Temple and Schur bounds for V₅ as a ring of 5

Sites 1, 3 are V⁴⁺ (s = 1/2); sites 2, 4, 5 are V³⁺ (s = 1). H = Σ J Sᵢ·Sⱼ over 5 bonds (model values, cm⁻¹):
J = 60 on 1–2, 1–5, 2–3, 3–4
J = −10 on 4–5
Bound E(S), the lowest energy of total spin S, and find the ground state's spin.

Bounds are rounded outwards (lower ones down, upper ones up), and the squared elements w and the terms of Schur's sum are rounded up. Errors and differences come from the printed numbers.

With S(…) summing spins, H is H₀ = 60 S₁·S(2,5) + 60 S₃·S₄ plus V = 60 S₂·S₃ − 10 S₄·S₅. If S(2,5), S(1,2,5) and S(3,4) have spins a, b and c, H₀ has Kambe's levels ε = −30 a(a+1) + 30 b(b+1) + 30 c(c+1) − 105. Piece by piece,
  60 S₂·S₃ ≥ −60×(1/2)×(1 + 1) = −60
  −10 S₄·S₅ ≥ −10×1×1 = −10
So V ≥ −60 − 10 = −70.

By Weyl, a sector's nth level is at least its nth ε − 70; ρ is this bound for n = 2. Its first Kambe state has ⟨H⟩ = η ≥ E, where each bond of V adds J × projection factors × the dot product of the groups it joins. V's squared elements w to other states follow from 6j symbols, and only nonzero ones are listed. Temple gives E ≥ η − Σw/(ρ − η) if η < ρ. The Schur complement gives E ≥ L if L < ρ and Σ w/(ε − 70 − L) ≤ η − L.

S = 2, 8 multiplets: (a, b, c) = (2, 3/2, 1/2) at ε = −150, (2, 3/2, 3/2) at −60, (1, 1/2, 3/2) at −30, (1, 3/2, 1/2) at −30, …
  η = −150 + 60×(3/5)×(−1/3)×(3/4) − 10×(4/3)×(3/5)×(3/4) = −165, and ρ = −130.
  To (2, 3/2, 3/2) at −60: w = (60 + 10)²×9/25 = 1764
  To (1, 1/2, 3/2) at −30: w = (60 − 10)²×5/36 < 347.3
  To (1, 3/2, 1/2) at −30: w = (60 − 4×10)²×1/720 < 0.5556
  To (2, 5/2, 1/2) at 0: w = (60 + 4×10)²×1/150 < 66.67
  To (1, 3/2, 3/2) at 60: w = (60 − 10)²×1/45 < 55.56
  To (2, 5/2, 3/2) at 90: w = (60 + 10)²×7/300 < 114.4
  Temple: E ≥ −165 − 2348.4856/35 ≥ −232.1, worse than Weyl's −220.
  Schur: L = −196.5 works, as 1764/66.5 + 347.3/96.5 + 0.5556/96.5 + 66.67/126.5 + 55.56/186.5 + 114.4/216.5 ≤ 26.53 + 3.6 + 0.01 + 0.53 + 0.3 + 0.53 = 31.5 ≤ 31.5.

S = 1, 9 multiplets: (a, b, c) = (2, 3/2, 1/2) at ε = −150, (1, 1/2, 1/2) at −120, (0, 1/2, 1/2) at −60, (2, 3/2, 3/2) at −60, …
  η = −150 + 60×(3/5)×(−1/3)×(−5/4) − 10×(4/3)×(3/5)×(−5/4) = −125, and ρ = −190.
  To (1, 1/2, 1/2) at −120: w = (60 − 4×10)²×5/162 < 12.35
  To (2, 3/2, 3/2) at −60: w = (60 + 10)²×1/5 = 980
  To (1, 1/2, 3/2) at −30: w = (60 − 10)²×5/324 < 38.59
  To (1, 3/2, 1/2) at −30: w = (60 − 4×10)²×5/1296 < 1.544
  To (1, 3/2, 3/2) at 60: w = (60 − 10)²×1/81 < 30.87
  To (2, 5/2, 3/2) at 90: w = (60 + 10)²×1/20 = 245
  Temple fails, as η ≥ ρ.
  Schur: L = −190.3 works, as 12.35/0.3 + 980/60.3 + 38.59/90.3 + 1.544/90.3 + 30.87/180.3 + 245/210.3 ≤ 41.17 + 16.26 + 0.43 + 0.02 + 0.18 + 1.17 = 59.23 ≤ 65.3.

S = 0, 4 multiplets: (a, b, c) = (1, 1/2, 1/2) at ε = −120, (0, 1/2, 1/2) at −60, (2, 3/2, 3/2) at −60, (1, 3/2, 3/2) at 60.
  η = −120 + 60×(2/3)×(−1/3)×(−3/4) − 10×(4/3)×(2/3)×(−3/4) = −310/3, between −103.34 and −103.33, and ρ = −130.
  To (0, 1/2, 1/2) at −60: w = (60 − 4×10)²×1/18 < 22.23
  To (2, 3/2, 3/2) at −60: w = (60 − 10)²×5/18 < 694.5
  To (1, 3/2, 3/2) at 60: w = (60 + 10)²×1/18 < 272.3
  Temple fails, as η ≥ ρ.
  Schur: L = −147.2 works, as 22.23/17.2 + 694.5/17.2 + 272.3/137.2 ≤ 1.3 + 40.38 + 1.99 = 43.67 ≤ 43.86.

S = 3, 4 multiplets: (a, b, c) = (2, 3/2, 3/2) at ε = −60, (2, 5/2, 1/2) at 0, (1, 3/2, 3/2) at 60, (2, 5/2, 3/2) at 90.
  η = −60 + 60×(3/5)×(1/3)×(9/4) − 10×(2/3)×(3/5)×(9/4) = −42, and ρ = −70.
  To (2, 5/2, 1/2) at 0: w = (60 + 10)²×1/30 < 163.4
  To (1, 3/2, 3/2) at 60: w = (60 + 2×10)²×1/80 = 80
  To (2, 5/2, 3/2) at 90: w = (60 − 2×10)²×2/75 < 42.67
  Temple fails, as η ≥ ρ.
  Schur: L = −75.2 works, as 163.4/5.2 + 80/65.2 + 42.67/95.2 ≤ 31.43 + 1.23 + 0.45 = 33.11 ≤ 33.2.

Diagonalization certifies −185.999 ≤ E(2) ≤ −185.998. Errors from that upper end, relative to η − E ≈ −165 + 185.998 = 20.998, with Schur and Ritz keeping the lowest Kambe states exactly:
  Weyl: ≥ −220 (162%)
  Temple: ≥ −232.1 (220%)
  1 state: ≥ −196.5 (50%), ≤ −165 (100%)
  2 states: ≥ −190.3 (20%), ≤ −180.4 (27%)
  4 states: ≥ −186.15 (0.72%), ≤ −185.29 (3.4%)
  5 states: ≥ −186.15 (0.72%), ≤ −185.43 (2.7%)
  7 states: ≥ −186.090 (0.44%), ≤ −185.66 (1.6%)
Second-order perturbation theory, −165 − 1764/90 − 347.3/120 − 0.5556/120 − 66.67/150 − 55.56/210 − 114.4/240 ≈ −188.7, is too low by 13% of η − E.

For other spins Weyl gives E(4) ≥ 20 from (2, 5/2, 3/2). That leaves S = 1 and 2 open. With every sector diagonalized, E(2) ≤ −185.998 and any other spin has E ≥ −150.16, so 2 is lowest, by at least 35.838 cm⁻¹.